Nine neutrons in the 0i13/2 shell with an attraction in J = 12 pairs alone: bounds on the lowest I = 37/2 level

Nine neutrons occupy one j = 13/2 orbit, a finite basis of 14 states. In MeV,
H = −n₁₂,
where n_J counts the pairs of angular momentum J = 0, 2, …, 12. The lowest level thus has as many J = 12 pairs as its quantum numbers permit. Bound E, the lowest of the two levels with total spin I = 37/2.

Bounds are rounded outwards (lower ones down, upper ones up), and the certificate's collected terms down. Gaps and percentages come from the printed numbers.

⟨H⟩ depends only on the mean n_J ≥ 0, so minimizing it under any conditions that every state obeys bounds E from below. There are 9·8/2 = 36 pairs, so E ≥ 36·(−1) = −36. Written as a sum over pairs, I² fixes X = 6 n₂ + 20 n₄ + 42 n₆ + 72 n₈ + 110 n₁₀ + 156 n₁₂ at I(I + 1) + 9·7·j(j + 1) = 1443/4 + 12285/4 = 3432. These sum rules give −22.00, at n₀ = 14 and n₁₂ = 22.

The square of the rank-k multipole operator (k = 2, …, 13) can't be negative. Recoupled into pairs, it is G_k = 9 + 2 Σ R_k(J) n_J ≥ 0, with R_k(J) = −14{13/2 13/2 J; 13/2 13/2 k} (a 6j symbol). The five holes form pairs too. In a channel of w = 2J + 1 states, reordering the operators counts h_J = n_J + w(1 − 2·9/14) ≥ 0 of them, so n₀ ≥ 2/7, n₂ ≥ 10/7, n₄ ≥ 18/7, n₆ ≥ 26/7, n₈ ≥ 34/7, n₁₀ ≥ 6 and n₁₂ ≥ 50/7. With v particles unpaired (the seniority), the quasi-spin Casimir gives n₀ = (9 − v)(7 − v)/28. Only v = 5 occurs here, so n₀ = 2/7.

Of these 20 inequalities the minimum violates twelve. Each step imposes the violated one that raises the bound most. Only the closest runners-up are named, and bounds come from the unrounded minima.
1. Imposing n₁₀ ≥ 6 gives E ≥ −17.77, at n₀ = 159/13, n₁₀ = 6 and n₁₂ = 231/13. In its place, G₃ (which was −35) would give −18.89, n₈ ≥ 34/7 would give −19.76 and G₁₃ (which was −19) would give −20.14.
2. G₃ = 9 − (48620 n₀ + 31603 n₂ + 2105 n₄ − 19994 n₆ − 16654 n₈ + 10725 n₁₀ + 17303 n₁₂)/24310 is −30.8 there. Imposing G₃ ≥ 0 gives E ≥ −14.98, at n₄ ≈ 8.86, n₆ ≈ 6.17, n₁₀ = 6 and n₁₂ ≈ 14.97. In its place, n₈ ≥ 34/7 would give −15.53, G₁₃ (which was −15) would give −16.30 and n₆ ≥ 26/7 would give −16.77.
3. G₄ = 9 + (7956 n₀ + 3519 n₂ − 2263 n₄ − 3006 n₆ + 1494 n₈ + 2349 n₁₀ − 3861 n₁₂)/3978 is −11.7 there. Imposing G₄ ≥ 0 gives E ≥ −13.67, at n₀ ≈ 3.41, n₆ ≈ 9.68, n₈ ≈ 3.25, n₁₀ = 6 and n₁₂ ≈ 13.66. In its place, n₈ ≥ 34/7 would give −13.91.
4. G₅ = 9 − (184756 n₀ + 39083 n₂ − 81415 n₄ − 2886 n₆ + 64614 n₈ − 60159 n₁₀ + 73931 n₁₂)/92378 is −6.8 there. Imposing G₅ ≥ 0 gives E ≥ −13.24, at n₂ ≈ 2.98, n₄ ≈ 3.85, n₆ ≈ 3.43, n₈ ≈ 6.51, n₁₀ = 6 and n₁₂ ≈ 13.24. In its place, n₀ ≤ 2/7 would give −13.46.
5. Imposing n₆ ≥ 26/7 gives E ≥ −13.21, at n₂ ≈ 3.06, n₄ ≈ 3.61, n₆ = 26/7, n₈ ≈ 6.31, n₁₀ ≈ 6.10 and n₁₂ ≈ 13.20. In its place, n₀ ≥ 2/7 would give −13.24.
6. Imposing n₀ ≥ 2/7 gives E ≥ −13.19, at n₀ = 2/7, n₂ ≈ 2.55, n₄ ≈ 3.88, n₆ = 26/7, n₈ ≈ 6.23, n₁₀ ≈ 6.17 and n₁₂ ≈ 13.18.
Now all 20 hold, and n₁₀ ≥ 6 is no longer tight. For a certificate, subtract the conditions with rounded multipliers, collect terms, and give all 36 pairs the lowest coefficient:
H ≥ H − 0.2093 G₃ − 0.3295 G₄ − 0.2036 G₅ − 0.1082 h₆ − 0.08267 h₀ + 0.0029 (X − 3432)
≥ −16.2089 + 0.0841 n₀ + 0.0841 n₂ + 0.0841 n₄ + 0.0840 n₆ + 0.0840 n₈ + 0.0841 n₁₀ + 0.0841 n₁₂
≥ −16.2089 + 36·0.0840 ≥ −13.19.
Leaving out one group at a time, the linear program falls to −14.03 without the odd-rank G_k, to −13.71 without the even-rank G_k and to −13.25 without the hole pairs, and can spare seniority.

Trial states in this sector bound E from above. One of greatest G₂, with n_J ≈ 0.29, 2.08, 2.88, 4.76, 6.09, 8.29, 11.61, gives E ≤ −11.61. The best I = 37/2 vector in 5 determinants (10 ms), with n_J ≈ 0.29, 2.00, 2.85, 4.97, 6.05, 8.21, 11.64, gives E ≤ −11.64. The best vector's excess of 1.55 MeV over −13.19 comes from the certificate's terms (multiplier times value in the unrounded state), led by 0.3295·1.78 for G₄ (38%), 0.2036·2.05 for G₅ (27%), 0.2093·1.91 for G₃ (26%) and 0.1082·1.25 for h₆ (9%).

For O of the form a†a†a† (T1) or a†a†a (T2), the three-body terms of O†O + OO† ≥ 0 cancel, which leaves 34 matrix conditions on the n_J, of size ≤ 7. Step 6 violates twelve, above all T2 at rank 7/2. That one implies 3 n₀ + 14 n₂ + 28 n₄ + 11 n₆ + 3 n₈ + 121 n₁₀ − 96 n₁₂ ≥ 0, where step 6 has −314, and this cut alone gives −12.36. With all 34, a minimum (uncertified) has n_J ≈ 0.29, 2.17, 3.13, 4.63, 5.84, 8.06, 11.90.
conditions | E ≥ | gap | time
sum rules | −22.00 | 592% | <1 ms
linear program | −13.19 | 89% | 2 ms
+ T1 | −13.18 | 88% | 20 ms
+ T2 | −11.90 | 15% | 40 ms
Gaps to the upper bound are shares of the 1.75 MeV of binding below −9.89, the mean energy of all states. So −11.90 ≤ E ≤ −11.64 MeV, with the lower bound from the T2 row, whose own certificate isn't printed.

Nearby spins have these numbers of levels, two lower bounds and upper bound.
I | levels | linear program | + T1, T2 | E ≤
29/2 | 5 | −12.57 | −11.36 | −11.01
31/2 | 3 | −12.72 | −11.48 | −10.91
33/2 | 3 | −12.89 | −11.61 | −11.31
35/2 | 2 | −13.06 | −11.75 | −11.10
37/2 | 2 | −13.19 | −11.90 | −11.64
39/2 | 1 | −13.30 | −12.06 | −11.25
41/2 | 1 | −13.42 | −12.22 | −12.00
45/2 | 1 | −13.67 | −12.54 | −12.43
The ground state lies at or below −12.43. Run on all 22 possible spins, listed or not, the linear program leaves 29/2 ≤ I ≤ 45/2 for it, the least bound among the rest being −12.40 at I = 27/2. Adding T1 and T2 proves that I = 45/2, the least bound among the rest being −12.40 at I = 27/2, where only the linear program was run.